Weighted clusters for the spin-1/2 ring-exchange model on the ruby lattice, J = (1, 0.6), K = −0.2

Spins 1/2 sit on the infinite ruby lattice (3.4.6.4). Its 2D cell has six sites (A1 to A6), and A4(0,1) is A4 shifted by (0,1) cells. Each cell's twelve bonds form two symmetry classes:
class 1, J₁ = 1: A1–A3, A1–A6, A2–A4, A2–A5, A3–A6, A4–A5 (making triangles)
class 2, J₂ = 0.6: A1–A2, A1–A4(0,1), A2–A3(−1,0), A3–A5(0,1), A4–A6(−1,0), A5–A6 (making hexagons)
H = Σ J Sᵢ·Sⱼ + K Σ R counts each bond once, with K = −0.2 and ħ = 1. Each cell has a term R on the rings A1–A2–A5–A6, A1–A3–A5(0,1)–A4(0,1) and A2–A3(−1,0)–A6(−1,0)–A4. It is the cyclic permutation of the four spins plus its inverse. Bound the ground-state energy per site, e.

Bounds are rounded outwards (lower ones down, upper ones up). Unless stated otherwise, gaps and percentages come from the printed numbers.

Let c₁, c₂ be the means of ⟨S·S⟩ over each class and r that of ⟨R⟩ over the rings. Then e = c₁ + 0.6 c₂ − 0.1 r. One bond has S·S = −3/4, 1/4 at total spin 0, 1, with levels −0.75, 0.25 in class 1; −0.45, 0.15 in class 2. R lies between −2 and 2. Term by term, e ≥ −0.75 − 0.45 − (1/2) × 0.4 = −1.4000.

Any state bounds e from above. These repeat a unit along the given cell vectors, perhaps with commuting or disjoint gates on top, so that interval arithmetic can evaluate them on the infinite lattice.
optimized unit | repeated by | e ≤
18 unentangled spins | (1,1) (1,−2) | −0.275 + 10⁻⁶
two 12-site clusters | (2,−2) (1,1) | −0.4219
two 12-site clusters joined by six 4-site gates | (2,−2) (1,1) | −0.4413

For Anderson's cluster bound, spread one cell's total couplings, 6 for c₁, 3.6 for c₂ and −0.6 for r, over the matching terms in a cluster, to make an operator W. Averaged over its symmetry copies, ⟨W⟩ = 6e in the ground state, so e ≥ λ/6 for its lowest eigenvalue λ. The weights can be tuned, and other terms added with weights that cancel over equivalent places, since neither changes that average. These are six of 40 clusters tried with tuned weights, each the best trade-off of bound and simplicity in its size range, except III, picked as a weaker contrast:
I, A1 with two of its four neighbours and two further sites: A1, A3, A6, A2(1,0), A4(1,0)
II, A1 with two of its four neighbours and four further sites: A1, A3, A6, A2(1,0), A4(1,0), A5, A5(0,1)
III, a square with four of its six neighbours: A1, A2, A5, A6, A3(−1,0), A3(0,−1), A4(1,0), A4(0,1)
IV, A1 with its four neighbours and six further sites: A1, A3, A6, A2, A4(0,1), A5, A5(0,1), A4, A2(0,1), A2(1,0), A4(1,0)
V, A1 with its four neighbours and eight further sites: A1, A3, A6, A2, A4(0,1), A5, A5(0,1), A4, A2(0,1), A2(1,0), A4(1,0), A3(−1,0), A6(−1,1)
VI, a square with four of its six neighbours and eight further sites: A1, A2, A5, A6, A3(−1,0), A3(0,−1), A4(1,0), A4(0,1), A1(0,−1), A2(1,0), A5(0,1), A6(−1,0), A1(−1,0), A2(0,1), A5(1,0), A6(0,−1)

The table has certified lower bounds on e, with the number of free weights in brackets. The gap is from a row's best bound to the best trial state's energy, relative to 0.4163, that state's depth below the infinite-temperature energy −0.025.
cluster | sites | bonds by class | equal weights | tuned weights | added pair terms | added four-site terms | gap | seconds
I | 5 | 4+2 | −0.7673 | −0.7234 (2) | none free | none free | 68% | <0.1
II | 7 | 4+4 | −0.6541 | −0.5667 (3) | −0.5589 (5) | −0.5549 (11) | 27% | <0.1
III | 8 | 2+6 | −0.9303 | −0.9262 (1) | none free | none free | 116% | 0.2
IV | 11 | 10+6 | −0.5653 | −0.5237 (8) | −0.5230 (20) | not run | 20% | 0.4
V | 13 | 10+8 | −0.5731 | −0.5114 (9) | −0.5081 (28) | not run | 16% | 2
VI | 16 | 14+6 | −0.6369 | −0.6098 (4) | −0.5754 (15) | not run | 32% | 23
On V, tuned weights close 47% of the gap from −0.5731 and added pair terms 2.5%. The 7 sites of II beat the 8 of III by 0.3713.

Number the sites of V from 1 to 13. Each row's terms share its weight evenly.
for | terms | equal weight | mean in a ground state of that W | tuned weight
c₁ | 1–2, 1–3 | 1.2 | −0.091 | 2.616
c₁ | 2–3 | 0.6 | −0.422 | 1.176
c₁ | 4–6, 5–7 | 1.2 | −0.050 | 0.76
c₁ | 4–8, 5–9 | 1.2 | −0.033 | 0.946
c₁ | 6–8, 7–9 | 1.2 | −0.645 | 0.548
c₁ | 10–11 | 0.6 | −0.557 | −0.046
c₂ | 1–4, 1–5 | 0.9 | −0.317 | 1.744
c₂ | 2–7, 3–6 | 0.9 | −0.196 | 0.537
c₂ | 2–10, 3–11 | 0.9 | −0.387 | 0.625
c₂ | 4–12, 5–13 | 0.9 | −0.566 | 0.694
r | 1–2–7–5, 1–4–6–3 | −0.4 | 0.663 | −0.439
r | 10–2–3–11 | −0.2 | 1.421 | −0.161
Equal weights let c₁ be −0.645 on 6–8 but −0.033 on the equivalent 4–8. Tuning gives these two terms the weights 0.27 and 0.47, and both means become −0.215 in a mixture of the tuned W's lowest states. For total Sᶻ = 1/2, 3/2, 5/2, 7/2, 9/2, W's lowest levels are −3.0682, −3.0682, −3.0682, −2.5879, −1.8572, and no other sector goes below the least of them. With these rounded weights, interval Cholesky factorization proves W ≥ −3.0682, so e ≥ −0.5114.

That optimum still tells apart operators that the lattice makes equivalent. Added terms equalize the sets (a) and (b) in turn, each the best of up to four tried, using eight of the 19 further free weights.
set | added terms | mean just before its turn | weight
(a) | S·S on 1–12, 1–13 | 0.147 | −0.466
(a) | S·S on 4–5 | 0.156 | −0.044
(a) | S·S on 6–11, 7–10 | 0.186 | 0.375
(a) | S·S on 12–13 | 0.208 | 0.135
(b) | S·S on 1–8, 1–9 | 0.071 | 0.127
(b) | S·S on 1–10, 1–11 | 0.064 | −0.078
(b) | S·S on 2–4, 3–5 | 0.069 | 0.186
(b) | S·S on 2–6, 3–7 | 0.057 | −0.012
(b) | S·S on 2–9, 3–8 | 0.052 | −0.14
(b) | S·S on 6–12, 7–13 | 0.014 | −0.083
The twelve earlier weights are now 2.968, 1.289, 0.5, 0.882, 0.448, −0.087, 1.745, 0.623, 0.735, 0.497, −0.447, −0.153. With this rounding, W ≥ −3.0503, so e ≥ −0.5084, a gain of 0.003. With unrounded weights, the two steps bring 76% and 24% of the gain. The table's −0.5081 comes from a separate certificate, with all 28 free weights tuned to seven decimals.

The best lower bound is the table's entry for V with added pair terms, whose certificate isn't printed. So −0.5081 ≤ e ≤ −0.4413, which is 0.1663 to 0.2331 below the unentangled state's −0.275. Diagonalizing 18 sites with periods (1,1) (1,−2) gives an uncertified −0.4947.
uncertified mean | optimum of cluster V | best trial state | difference × coefficient in e
c₁ | −0.2150 | −0.2080 | 0.0070
c₂ | −0.3472 | −0.2996 | 0.0286
r | 0.8470 | 0.5357 | 0.0311
The last column adds up to 0.0667, which differs from cluster V's gap of 0.0668 owing to rounding.

Retuning cluster V, without added terms, at other values of K gives these bounds, beside its uncertified means:
K | e ≥ | c₁ | c₂ | r
−0.8 | −0.8203 | −0.20 | −0.27 | 1.14
−0.6 | −0.7091 | −0.21 | −0.29 | 1.09
−0.4 | −0.6037 | −0.21 | −0.32 | 1.01
0 | −0.4380 | −0.21 | −0.38 | 0.54
0.2 | −0.4985 | −0.23 | −0.25 | −1.22
0.6 | −0.7532 | −0.22 | −0.25 | −1.30
Used as a trial state at another K, the original ground state has energy e + (0.5 r)(K + 0.2), which can't be below that row's bound. Since e ≤ −0.4413, K = 0 gives r ≥ (−0.4380 + 0.4413)/0.1 ≥ 0.033 and K = −0.8 gives r ≤ (−0.8203 + 0.4413)/(−0.3) ≤ 1.264.